Sturmian bounds for LiH₅⁷⁺ as a piece of the simple cubic lattice

Nuclei 1–6, of charges 1, 1, 1, 3, 1, 1, are fixed at (0,0,1), (1,0,0), (1,0,1), (1,1,1), (2,0,0) and (2,1,1), in units of 0.6. An electron in ℝ³, at distances r₁, …, r₆ from them, has H = −½Δ − 1/r₁ − 1/r₂ − 1/r₃ − 3/r₄ − 1/r₅ − 1/r₆ in atomic units. We enclose its ground energy E.

Bounds are rounded outwards (lower ones down, upper ones up), and the ratios Mv/v up for E's lower bound and down for its upper one. Gaps and percentages of −E come from the printed bounds.

The point group is C₁, and no two sites are equivalent. The table gives the distances Rᵢⱼ, the potential of the other charges Zⱼ, and ⟨H⟩ (rounded up) in each nucleus's own 1s orbital. Distances, overlaps and matrices are shown rounded, but used unrounded.
site | to 1 | to 2 | to 3 | to 4 | to 5 | to 6 | Σ Zⱼ/Rᵢⱼ | 1s energy
1 | 0 | 0.849 | 0.6 | 0.849 | 1.34 | 1.34 | 7.87 | −5.73
2 | 0.849 | 0 | 0.6 | 0.849 | 0.6 | 1.04 | 9.01 | −6.06
3 | 0.6 | 0.6 | 0 | 0.6 | 0.849 | 0.849 | 10.7 | −6.37
4 | 0.849 | 0.849 | 0.6 | 0 | 1.04 | 0.6 | 6.65 | −10.8
5 | 1.34 | 0.6 | 0.849 | 1.04 | 0 | 0.849 | 7.66 | −5.69
6 | 1.34 | 1.04 | 0.849 | 0.6 | 0.849 | 0 | 9.06 | −5.99
Site 4 gives E ≤ −10.8, and merging all 8 units of charge gives E ≥ −32.

In the inner product of −½Δ + k²/2, k/rᵢ = Σₙ Pᵢₙ/n, where Pᵢₙ projects on the n² Sturmians of shell n about site i (hydrogen orbitals, all with exponent k). So H ≥ −k²/2 exactly when K = Σ ZᵢPᵢₙ/n is at most k (Birman–Schwinger). Past shell N, replacing 1/n by 1/(N+1) raises K and gives a lower bound on E, while replacing it by 0 gives an upper bound. As Σₙ Pᵢₙ = 1, either leaves a finite matrix.

For N = 1, K ≤ 4 + ½Σ ZᵢPᵢ₁, and that sum's nonzero eigenvalues are those of Mᵢⱼ = S(Rᵢⱼ)Zⱼ, with the overlap S(R) = (1+kR)e^(−kR). For a positive v, the top one lies between the least and greatest (Mv)ᵢ/vᵢ (Collatz–Wielandt). At k = 5.6, S(0.6) = 0.151, S(0.849) = 0.050, S(1.04) = 0.020 and S(1.34) = 0.0046. Here are M and a v:
M | 1 | 2 | 3 | 4 | 5 | 6 | v | Mv/v
1 | 1 | 0.050 | 0.151 | 0.149 | 0.005 | 0.005 | 1 | 1.658
2 | 0.050 | 1 | 0.151 | 0.149 | 0.151 | 0.020 | 1 | 1.820
3 | 0.151 | 0.151 | 1 | 0.454 | 0.050 | 0.050 | 1 | 2.766
4 | 0.050 | 0.050 | 0.151 | 3 | 0.020 | 0.151 | 3 | 3.141
5 | 0.005 | 0.151 | 0.050 | 0.061 | 1 | 0.050 | 1 | 1.438
6 | 0.005 | 0.020 | 0.050 | 0.454 | 0.050 | 1 | 1 | 2.488
So K ≤ 4 + 3.141/2 ≤ 5.6, and E ≥ −15.68.
For the upper bound, K ≥ Σ ZᵢPᵢ₁. At k = 3.5, S(0.6) = 0.380, S(0.849) = 0.204, S(1.04) = 0.122 and S(1.34) = 0.052. Here are M and a v:
M | 1 | 2 | 3 | 4 | 5 | 6 | v | Mv/v
1 | 1 | 0.204 | 0.380 | 0.611 | 0.052 | 0.052 | 1 | 4.563
2 | 0.204 | 1 | 0.380 | 0.611 | 0.380 | 0.122 | 1 | 5.031
3 | 0.380 | 0.380 | 1 | 1.139 | 0.204 | 0.204 | 2 | 3.962
4 | 0.204 | 0.204 | 0.380 | 3 | 0.122 | 0.380 | 4 | 3.511
5 | 0.052 | 0.380 | 0.204 | 0.366 | 1 | 0.204 | 1 | 3.711
6 | 0.052 | 0.122 | 0.204 | 1.139 | 0.204 | 1 | 2 | 3.670
So K reaches 3.511 ≥ 3.5, and E ≤ −6.125.

More shells, with k tuned, give these bounds in interval arithmetic.
N | functions | tail 8/(N+1) | lower | upper | gap/(−E) | time
1 | 6 | 4 | −15.4 | −6.4 | 80% | 70 ms
2 | 30 | 8/3 | −12.3 | −9.1 | 28% | 50 ms
3 | 84 | 2 | −11.61 | −10.66 | 8.4% | 60 ms
4 | 180 | 8/5 | −11.47 | −11.08 | 3.5% | 0.1 s
6 | 546 | 8/7 | −11.38 | −11.25 | 1.2% | 0.7 s
8 | 1224 | 8/9 | −11.352 | −11.290 | 0.55% | 2.9 s
9 | 1710 | 4/5 | −11.346 | −11.300 | 0.41% | 5.9 s
From N = 6 to 9 the gap falls like N^−2.6. The upper bound passes site 4's −10.8 by N = 4. An uncertified Ritz calculation in 303 Gaussians gives −11.328.

A cut only misprices the weight beyond it. Here, uncertified, are the N = 9 trial state's weights ⟨Pᵢₙ⟩ in percent, the Gaussians' ⟨1/rᵢ⟩ = −∂E/∂Zᵢ, and the same derivative of the N = 2 lower bound.
site | n=1 | 2 | 3 | 4 | 5 | n>5 | ⟨1/rᵢ⟩ | at N=2
1 | 5.5 | 25.1 | 38.9 | 17.9 | 4.7 | 7.9 | 1.27 | 1.54
2 | 8.9 | 30.3 | 36.1 | 13.0 | 4.3 | 7.4 | 1.39 | 1.59
3 | 24.9 | 45.3 | 20.4 | 3.6 | 2.1 | 3.7 | 1.90 | 1.99
4 | 75.2 | 21.2 | 3.1 | 0.2 | 0.1 | 0.2 | 2.99 | 3.86
5 | 3.3 | 17.3 | 35.3 | 25.1 | 7.1 | 11.9 | 1.11 | 1.45
6 | 14.2 | 41.2 | 32.4 | 6.2 | 2.3 | 3.7 | 1.63 | 1.85
So ⟨−½Δ⟩ ≈ −11.33 + 1.27 + 1.39 + 1.90 + 3×2.99 + 1.11 + 1.63 ≈ 4.9. Cutting only some sites from 6 shells to 2 drops the lower bound from −11.38 to −11.59 for {5} (1.9% of −E), −11.53 for {1} (1.3%), −11.51 for {2} (1.2%), −11.45 for {6} (0.62%), −11.44 for {3} (0.53%) and −11.39 for {4} (0.088%).

Taking one nucleus away, with the others fixed, releases its repulsion less the rise in E:
removed | N | new E | repulsion lost | net energy released
1 | 8 | [−10.127, −10.073] | [7.871, 7.872] | [6.59, 6.70]
2 | 8 | [−10.023, −9.965] | [9.009, 9.010] | [7.62, 7.74]
3 | 8 | [−9.566, −9.502] | [10.690, 10.691] | [8.84, 8.96]
4 | 8 | [−5.3313, −5.3253] | [19.957, 19.958] | [13.936, 13.990]
5 | 8 | [−10.268, −10.219] | [7.655, 7.656] | [6.528, 6.624]
6 | 8 | [−9.805, −9.749] | [9.064, 9.065] | [7.46, 7.57]
Losing nucleus 4 provably releases most among these.